The kinetic energy of HAlCl⁻ from density matrices under an energy cap

HAlCl⁻ lies in the yz plane, with z pointing from Al to Cl and H on the +y side. It has Al–H = 1.71 Å, Al–Cl = 2.31 Å and ∠HAlCl = 96°. Ĥ is the Coulomb Hamiltonian of 10 electrons (22 more are frozen) in 8 orbitals: 10a′² 11a′² 3a″² 12a′² 13a′² of Hartree–Fock (RHF) in aug-cc-pVDZ, and the 3 virtual combinations closest to the STO-3G space. Its rounded integrals define a finite-basis problem, not the continuum one. Energies are in mEh, with totals counted from E(RHF) = −702.066 Eh. The Fock levels are 10a′ −349 (51% on Cl), 11a′ −269 (80% on Cl), 3a″ −260 (98% on Cl), 12a′ −235 (52% on Cl), 13a′ −69, 4a″ 386 (98% on Al), 14a′ 526 (85% on Al) and 15a′ 640 (71% on Al). Percentages are uncertified weights of orbitals on atoms and, below, of vectors in excitations i → a of the RHF determinant (only the largest are listed).

ψ is the lowest of 616 ¹A′ states (in Cs), and A is the kinetic energy, ½Σp² over the 10 active electrons (in Eh). Operators are projected on these states. Enclose ⟨A⟩ in ψ by semidefinite programs over the 616 elements of the one- and two-electron density matrices, given the electron number N, the spin S and an upper bound U on the energy. Bounds are rounded outwards. Widths are taken from the printed bounds; other table entries, intermediate steps and diagnostics use unrounded values.

The one-electron matrix of A has the rounded eigenvalues 0.516, 0.756, 1.326, 1.57, 1.801, 2.16, 2.21, 2.836. Filling the unrounded ones from either end with 5 pairs gives A₋ = 11.93 ≤ A ≤ A₊ = 21.16. Shell by shell, RHF gives 2×1.496 (10a′) + 2×1.786 (11a′) + 2×2.029 (3a″) + 2×1.469 (12a′) + 2×0.781 (13a′) ≈ 15.12. Every state has ⟨O†O⟩ ≥ 0 for O ~ aa (D), a†a† (Q) and a†a (G), and ⟨O†O + OO†⟩ ≥ 0 for aaa (T1). For O ~ a†a that keep its spin and spatial symmetry, the eigenstate ψ also obeys 16 Brillouin equations ⟨[Ĥ, O]⟩ = 0 (B) and, being the lowest, stability, ⟨[O†, [Ĥ, O]]⟩ ≥ 0 (St). So ⟨A⟩ lies between the extremes of A over all density matrices that pass these tests and have ⟨Ĥ⟩ ≤ U; no gap is needed. With U = −22.24, from full CI, verified dual solutions give these intervals, whose widths are in units of 0.0361, the distance from RHF's 15.1193 to the uncertified true 15.1554:
conditions | largest block | seconds | energy ≥ | ⟨A⟩ | width
D and occupations ≤ 2 | 24 | 1.2 | −3669 | [12.37, 21.16] | 240
DQ | 24 | 1.5 | −42 | [14.67, 15.56] | 25
DQG | 40 | 3.1 | −24.0 | [15.03, 15.29] | 7.2
DQG + B | 40 | 2.7 | −24.0 | [15.115, 15.202] | 2.4
DQG + T1 | 94 | 11 | −22.81 | [15.08, 15.23] | 4.2
DQG + T1 + B | 94 | 12 | −22.81 | [15.132, 15.179] | 1.3

B removes 67% of the DQG width. It cannot raise the energy bound, since the relaxed set is closed under orbital rotations. T1 takes the distance from that bound to U from 1.76 to 0.57, for which a square-root law predicts a width of 0.26×√(0.57/1.76) ≈ 0.15; it is 0.15. Keeping occupations between 0 and 2, DQG + B gives [15.10, 15.25] without D, [15.08, 15.26] without Q and [14.92, 15.35] without G.

On states of this N and S, with the squares O†O sorted by O's spin, the DQG certificates read, with rounded multipliers, A − 15.03 ⪰ 0.0349(U − Ĥ) + squares, whose mean in ψ includes 61% from singlet G, 22% from triplet G and 7.8% from singlet Q; and 15.29 − A ⪰ 0.0375(U − Ĥ) + squares, whose mean in ψ includes 51% from singlet G, 23% from triplet G and 13% from singlet Q. DQG's extreme one-electron density matrices (uncertified) differ most in:
element | of A | at the minimum | in ψ | at the maximum
12a′–14a′ | 0.38 | −0.036 | −0.002 | 0.033
13a′–14a′ | 0.27 | −0.028 | 0.007 | 0.042
3a″–4a″ | 0.304 | −0.047 | −0.012 | 0.017
12a′–15a′ | 0.356 | −0.020 | 0.010 | 0.040
The minimum has |⟨[Ĥ, O]⟩| = 42 for the rotation of 12a′ into 14a′, and a violated doublet T1 condition, led by a(13a′) a(13a′) a(15a′). The maximum has |⟨[Ĥ, O]⟩| = 42 for the rotation of 12a′ into 14a′, and a violated doublet T1 condition, led by a(13a′) a(13a′) a(14a′).

Looser caps give these intervals, beside the extremes over genuine states under the same cap:
cap U | all ¹A′ states (uncertified) | DQG | DQG + B | DQG + B + St
none | – | [11.93, 21.16] | [13.18, 20.68] | [14.55, 18.43]
0 (RHF) | [14.73, 15.63] | [14.71, 15.66] | [15.03, 15.38] | [15.03, 15.38]
−21.8 (CISD) | [15.09, 15.22] | [15.01, 15.30] | [15.111, 15.208] | [15.111, 15.208]
−22.24 (full CI) | [15.145, 15.166] | [15.03, 15.29] | [15.115, 15.202] | [15.115, 15.202]

Under the RHF and CISD caps, DQG + B gives a narrower interval than perfect knowledge of which density matrices belong to states would. With no cap, B and St leave 42% of DQG's interval, and B alone 81%. The RHF value, 15.1193, is first excluded by DQG + T1 + B, and that proves that correlation in this space raises ⟨A⟩ by 0.012 to 0.060 Eh.